A lower bound worked in full for triplet HOP, (4e, 4o)

The model geometry, chosen for the triplet, is Cs, with these bond lengths in Å: P–O 1.65; O–H 0.97. Angle: H–O–P 114°. H is the Coulomb Hamiltonian of 4 electrons in the 4 natural orbitals of a ³A″ CASSCF/def2-SVP solution, with 10 inner orbitals (8 a′, 2 a″) kept full.

Orbitals (Cs labels; main atomic weights):
1 (a′): σ(O–H); O 2p 61%, H 1s 30%
2 (a″): P 3pπ
3 (a′): P 3p
4 (a′): σ*(O–H); H 1s 61%, O 2p 23%

With E_pq = Σ_σ a†_pσ a_qσ, and leaving out the constant energy of the nuclei and inner orbitals, H = Σ h_pq E_pq + ½ Σ (pq|rs)(E_pq E_rs − δ_qr E_ps). The integrals below, rounded to whole millihartrees (mEh), define this finite model, whose lower bounds say nothing about the continuum. Those not related to them by permutation symmetry are zero.
h₁₁ = −2141, h₂₂ = −1229, h₃₃ = −1229, h₄₄ = −1069, h₁₃ = −29, h₁₄ = −155, h₃₄ = −6
(11|11) = 771, (22|22) = 413, (33|33) = 420, (44|44) = 817, (11|22) = 273, (11|33) = 268, (11|44) = 762, (22|33) = 370, (22|44) = 259, (33|44) = 253
(12|12) = 4, (13|13) = 13, (14|14) = 207, (23|23) = 23, (24|24) = 2, (34|34) = 6
(11|13) = 64, (11|14) = 92, (11|34) = 3, (12|23) = −2, (12|24) = 2, (13|14) = 5, (13|22) = −13, (13|33) = −20, (13|34) = −1, (13|44) = 67, (14|22) = 35, (14|33) = 26, (14|34) = 31, (14|44) = 62, (22|34) = 7, (33|34) = 7, (34|44) = −3

Enclose its lowest triplet energy E by a trial state and a certificate short enough to check.

Energy bounds are rounded outwards (lower ones down, upper ones up), and floors on eigenvalues and the certificate's constant are rounded down. Gaps come from the printed energies.

The determinant Φ with occupations |2110⟩ and parallel open spins has E₀ = 2h₁₁ + h₂₂ + h₃₃ + (11|11) + 2(11|22) + 2(11|33) + (22|33) − (12|12) − (13|13) − (23|23) = −4557. These orthogonal functions have its spin:
E₄₁²Φ/2, with coupling to Φ (14|14) = 207, lies −2h₁₁ + 2h₄₄ − (11|11) + (44|44) − 2(11|22) − 2(11|33) + 2(22|44) + 2(33|44) + (12|12) + (13|13) − (24|24) − (34|34) = 2141 above it
E₄₁E₄₃Φ, with coupling to Φ (14|34) = 31, lies −h₁₁ − h₃₃ + 2h₄₄ − (11|11) + (44|44) − (11|22) − 2(11|33) + 2(11|44) − (22|33) + 2(22|44) + (13|13) − (14|14) + (23|23) − (24|24) = 1968 above it
On Φ and these, H − E₀ has the lower triangle [0; 207, 2141; 31, −63, 1968]. The coefficients 1, −0.1, −0.02 give E ≤ −4557 − 20.6948/1.0104 ≤ −4577.48. Full CI, which is numerically exact, gives E ≤ −4577.539, so the correlation energy E₀ − E is 20.539 mEh.

On 4 electrons, H is a sum over pairs of K = (h + h′)/3 + v, where h and h′ act on the pair's two electrons and v is their repulsion. A triplet has on average 2 singlet and 4 triplet pairs. Each costs at least K's lowest eigenvalue for its spin (the D condition). The normalized pair 11 has 2×(−2141)/3 + 771 = −656.3, and 12 has (−2141 − 1229)/3 + 273 ± 4. Here are K's blocks, as rounded lower triangles, each with a floor on its eigenvalues that was proved by exact elimination.
Singlet 11, 13, 14, 22, 33, 34, 44: [−656.3; 76.8, −842.3; 57.0, 6.0, −101.0; 4.0, −2.8, 2.8, −406.3; 13.0, −42.0, −1.4, 23.0, −399.3; 7.1, −26.7, 88.3, 0, 7.1, −507.0; 207.0, 43.8, 14.6, 2.0, 6.0, −7.1, 104.3] ≥ −877.1
Singlet 12, 23, 24: [−846.3; −24.7, −426.3; −14.7, 5.0, −505.0] ≥ −848.4
Triplet 12, 23, 24: [−854.3; 20.7, −472.3; 18.7, 5.0, −509.0] ≥ −856.5
Triplet 13, 14, 34: [−868.3; −4.0, −515.0; 24.7, 26.3, −519.0] ≥ −870.2
So E ≥ −2×877.1 − 4×870.2 = −5235.0, a gap of 3201% of the correlation energy.

Holes give the Q condition. The full shell has the Fock elements F₁₁ = −2141 + 771 + 2×273 − 4 + 2×268 − 13 + 2×762 − 207 = 1012, F₂₂ = −1229 + 413 + 2×273 − 4 + 2×370 − 23 + 2×259 − 2 = 959, F₃₃ = −1229 + 420 + 2×268 − 13 + 2×370 − 23 + 2×253 − 6 = 931, F₄₄ = −1069 + 817 + 2×762 − 207 + 2×259 − 2 + 2×253 − 6 = 2081, F₁₃ = 94, F₁₄ = 120 and F₃₄ = 13, and the energy tr(h + F) = −685. Its 4 holes have −F for h and the same repulsion, and form 2 singlet and 4 triplet pairs.
Singlet 11, 13, 14, 22, 33, 34, 44: [96.3; 46.2, −366.7; 73.5, 3.7, −62.0; 4.0, −2.8, 2.8, −226.3; 13.0, −72.6, −1.4, 23.0, −200.7; 7.1, −15.0, 66.7, 0, 3.8, −745.0; 207.0, 43.8, 31.1, 2.0, 6.0, −10.4, −570.3] ≥ −753.2
Singlet 12, 23, 24: [−380.0; −46.3, −237.0; −3.0, 2.7, −752.3] ≥ −752.4
Triplet 12, 23, 24: [−388.0; 42.3, −283.0; 7.0, 2.7, −756.3] ≥ −756.5
Triplet 13, 14, 34: [−392.7; −6.3, −476.0; 13.0, 4.7, −757.0] ≥ −757.6
So E ≥ −685 − 2×753.2 − 4×757.6 = −5221.8, a gap of 3137%.

Subtracting squares first does better. Let γ_pq = ⟨E_pq⟩ and Γ_pq,rs = Σ_στ ⟨a†_pσ a†_qτ a_sτ a_rσ⟩ = Γ_qp,sr = Γ_rs,pq in a real state, so that ⟨H⟩ = Σ h_pq γ_pq + ½ Σ (pr|qs) Γ_pq,rs. ‖B‖² is ⟨B†B⟩ summed over any spin components, P†_pq = a†_p↑a†_q↓ + a†_q↑a†_p↓ (one term if p = q), T†_pq creates a normalized triplet pair, and σ_pq = a†_p σ a_q with Pauli's matrices.
s₁ = ‖P†₁₁ + 0.26P†₁₃ + 0.1P†₄₄‖² = 1.1452 − 1.0676γ₁₁ − 0.0676γ₃₃ − 0.01γ₄₄ − 0.52γ₁₃ + 0.5Γ₁₁,₁₁ + 0.0676Γ₁₃,₁₃ + 0.0676Γ₁₃,₃₁ + 0.005Γ₄₄,₄₄ + 0.52Γ₁₁,₁₃ + 0.1Γ₁₁,₄₄ + 0.052Γ₁₃,₄₄
s₂ = ‖T†₁₄‖² = 3 − 1.5γ₁₁ − 1.5γ₄₄ + 0.5Γ₁₄,₁₄ − 0.5Γ₁₄,₄₁
s₃ = ‖P†₁₁ + 0.34P†₁₄ + 0.1P†₄₄ + 0.06P†₂₂‖² = 1.2448 − 1.1156γ₁₁ − 0.0036γ₂₂ − 0.1256γ₄₄ − 0.748γ₁₄ + 0.5Γ₁₁,₁₁ + 0.1156Γ₁₄,₁₄ + 0.1156Γ₁₄,₄₁ + 0.0018Γ₂₂,₂₂ + 0.005Γ₄₄,₄₄ + 0.68Γ₁₁,₁₄ + 0.06Γ₁₁,₂₂ + 0.1Γ₁₁,₄₄ + 0.0408Γ₁₄,₂₂ + 0.068Γ₁₄,₄₄ + 0.006Γ₂₂,₄₄
s₄ = ‖P†₃₃ + 0.17P†₁₁‖² = 1.0289 − 0.0289γ₁₁ − γ₃₃ + 0.01445Γ₁₁,₁₁ + 0.5Γ₃₃,₃₃ + 0.17Γ₁₁,₃₃
s₅ = ‖E₁₂ − 0.19E₃₂ + 0.08E₄₂‖² = 1.0425γ₂₂ + Γ₁₂,₂₁ + 0.0361Γ₂₃,₃₂ + 0.0064Γ₂₄,₄₂ − 0.38Γ₁₂,₂₃ + 0.16Γ₁₂,₂₄ − 0.0304Γ₂₃,₄₂
s₆ = ‖P†₁₄ + 0.41P†₂₂ − 0.36P†₁₁ − 0.03P†₄₄‖² = 2.2986 − 1.1296γ₁₁ − 0.1681γ₂₂ − 1.0009γ₄₄ + 0.78γ₁₄ + 0.0648Γ₁₁,₁₁ + Γ₁₄,₁₄ + Γ₁₄,₄₁ + 0.08405Γ₂₂,₂₂ + 0.00045Γ₄₄,₄₄ − 0.72Γ₁₁,₁₄ − 0.1476Γ₁₁,₂₂ + 0.0108Γ₁₁,₄₄ + 0.82Γ₁₄,₂₂ − 0.06Γ₁₄,₄₄ − 0.0123Γ₂₂,₄₄
s₇ = ‖P†₃₃ − 0.7P†₁₃‖² = 1.98 − 0.49γ₁₁ − 1.49γ₃₃ + 1.4γ₁₃ + 0.49Γ₁₃,₁₃ + 0.49Γ₁₃,₃₁ + 0.5Γ₃₃,₃₃ − 1.4Γ₁₃,₃₃
s₈ = ‖σ₄₄ + 0.14σ₃₄‖² = 3.0588γ₄₄ − 0.0392Γ₃₄,₃₄ − 0.0196Γ₃₄,₄₃ − 3Γ₄₄,₄₄ − 0.84Γ₃₄,₄₄
s₉ = ‖E₁₄ + 0.12E₂₂ + 0.1E₄₁ − 0.06E₁₁‖² = 0.0136γ₁₁ + 0.0144γ₂₂ + γ₄₄ − 0.12γ₁₄ + 0.0036Γ₁₁,₁₁ − 0.0144Γ₁₂,₁₂ + 1.01Γ₁₄,₄₁ + 0.0144Γ₂₂,₂₂ − 0.132Γ₁₁,₁₄ + 0.2Γ₁₁,₄₄ + 0.264Γ₁₂,₄₂
s₁₀ = ‖E₂₃ − 0.53E₂₄‖² = γ₃₃ + 0.2809γ₄₄ − 1.06γ₃₄ + Γ₂₃,₃₂ + 0.2809Γ₂₄,₄₂ − 1.06Γ₂₃,₄₂

In ⟨H⟩ − 291s₁ − 318.9s₂ − 294s₃ − 72.9s₄ − 15s₅ − 95s₆ − 7s₇ − 103.3s₈ − 61s₉ − 13s₁₀, these coefficients change:
constant: −1.1452×291 − 3×318.9 − 1.2448×294 − 1.0289×72.9 − 2.2986×95 − 1.98×7 ≥ −1963.16
γ₁₁: −2141 + 1.0676×291 + 1.5×318.9 + 1.1156×294 + 0.0289×72.9 + 1.1296×95 + 0.49×7 − 0.0136×61 ≈ −911.97
γ₂₂: −1229 + 0.0036×294 − 1.0425×15 + 0.1681×95 − 0.0144×61 ≈ −1228.49
γ₃₃: −1229 + 0.0676×291 + 72.9 + 1.49×7 − 13 ≈ −1139
γ₄₄: −1069 + 0.01×291 + 1.5×318.9 + 0.1256×294 + 1.0009×95 − 3.0588×103.3 − 61 − 0.2809×13 ≈ −836.35
γ₁₃: −58 + 0.52×291 − 1.4×7 = 83.52
γ₁₄: −310 + 0.748×294 − 0.78×95 + 0.12×61 ≈ −156.87
γ₃₄: −12 + 1.06×13 = 1.78
Γ₁₁,₁₁: 385.5 − 0.5×291 − 0.5×294 − 0.01445×72.9 − 0.0648×95 − 0.0036×61 ≈ 85.57
Γ₁₂,₁₂: 273 + 0.0144×61 ≈ 273.88
Γ₁₂,₂₁: 4 − 15 = −11
Γ₁₃,₁₃: 268 − 0.0676×291 − 0.49×7 ≈ 244.9
Γ₁₃,₃₁: 13 − 0.0676×291 − 0.49×7 ≈ −10.1
Γ₁₄,₁₄: 762 − 0.5×318.9 − 0.1156×294 − 95 ≈ 473.56
Γ₁₄,₄₁: 207 + 0.5×318.9 − 0.1156×294 − 95 − 1.01×61 ≈ 175.85
Γ₂₂,₂₂: 206.5 − 0.0018×294 − 0.08405×95 − 0.0144×61 ≈ 197.11
Γ₂₃,₃₂: 23 − 0.0361×15 − 13 ≈ 9.46
Γ₂₄,₄₂: 2 − 0.0064×15 − 0.2809×13 ≈ −1.75
Γ₃₃,₃₃: 210 − 0.5×72.9 − 0.5×7 = 170.05
Γ₃₄,₃₄: 253 + 0.0392×103.3 ≈ 257.05
Γ₃₄,₄₃: 6 + 0.0196×103.3 ≈ 8.02
Γ₄₄,₄₄: 408.5 − 0.005×291 − 0.005×294 − 0.00045×95 + 3×103.3 ≈ 715.43
Γ₁₁,₁₃: 128 − 0.52×291 = −23.32
Γ₁₁,₁₄: 184 − 0.68×294 + 0.72×95 + 0.132×61 ≈ 60.53
Γ₁₁,₂₂: 4 − 0.06×294 + 0.1476×95 ≈ 0.38
Γ₁₁,₃₃: 13 − 0.17×72.9 ≈ 0.61
Γ₁₁,₄₄: 207 − 0.1×291 − 0.1×294 − 0.0108×95 − 0.2×61 ≈ 135.27
Γ₁₂,₂₃: −4 + 0.38×15 = 1.7
Γ₁₂,₂₄: 4 − 0.16×15 = 1.6
Γ₁₂,₄₂: 70 − 0.264×61 ≈ 53.9
Γ₁₃,₃₃: −40 + 1.4×7 = −30.2
Γ₁₃,₄₄: 62 − 0.052×291 ≈ 46.87
Γ₁₄,₂₂: 4 − 0.0408×294 − 0.82×95 ≈ −85.9
Γ₁₄,₄₄: 124 − 0.068×294 + 0.06×95 ≈ 109.71
Γ₂₂,₄₄: 2 − 0.006×294 + 0.0123×95 ≈ 1.4
Γ₂₃,₄₂: 0.0304×15 + 1.06×13 ≈ 14.24
Γ₃₄,₄₄: −6 + 0.84×103.3 ≈ 80.77
Sharing each, unrounded, among its equal moments gives new integrals, and a new K.
Singlet 11, 13, 14, 22, 33, 34, 44: [−436.84; 3.20, −448.86; 5.83, 8.30, 66.64; 0.38, −2.83, −60.74, −424.78; 0.61, −1.67, −1.41, 23.00, −419.23; 7.07, −1.14, 111.92, 0, 10.32, −393.38; 135.27, 33.14, 40.60, 1.40, 6.00, 57.53, 873.30] ≥ −450.78
Singlet 12, 23, 24: [−450.61; 1.77, −409.70; 1.60, 14.41, −431.03] ≥ −450.76
Triplet 12, 23, 24: [−428.61; −0.07, −428.62; 0.00, 0.18, −427.53] ≥ −428.71
Triplet 13, 14, 34: [−428.66; −1.70, −285.07; −0.86, 49.92, −409.43] ≥ −428.72
So E ≥ −1963.16 − 2×450.78 − 4×428.72 = −4579.60, a gap of 10%, and with the short trial state −4579.60 ≤ E ≤ −4577.48.

What each square buys, with the weights optimized afresh each time:
square | E ≥ with those up to it | E ≥ with all but it
s₁ | −4937 | −4768.5
s₂ | −4824 | −4733.4
s₃ | −4627.7 | −4739.2
s₄ | −4622.1 | −4613.2
s₅ | −4603.4 | −4597.6
s₆ | −4594.2 | −4594.3
s₇ | −4588.2 | −4586.5
s₈ | −4583.2 | −4585.0
s₉ | −4581.2 | −4582.6
s₁₀ | −4579.1 | −4581.2

A semidefinite program over all squares of aa, a†a† and a†a (DQG) certifies −4577.637 (a gap of 0.48%, in 0.05 s). Adding T1 and T2′, the sums of two squares of cubic operators whose three-electron terms cancel, gives −4577.540 (exact but for rounding).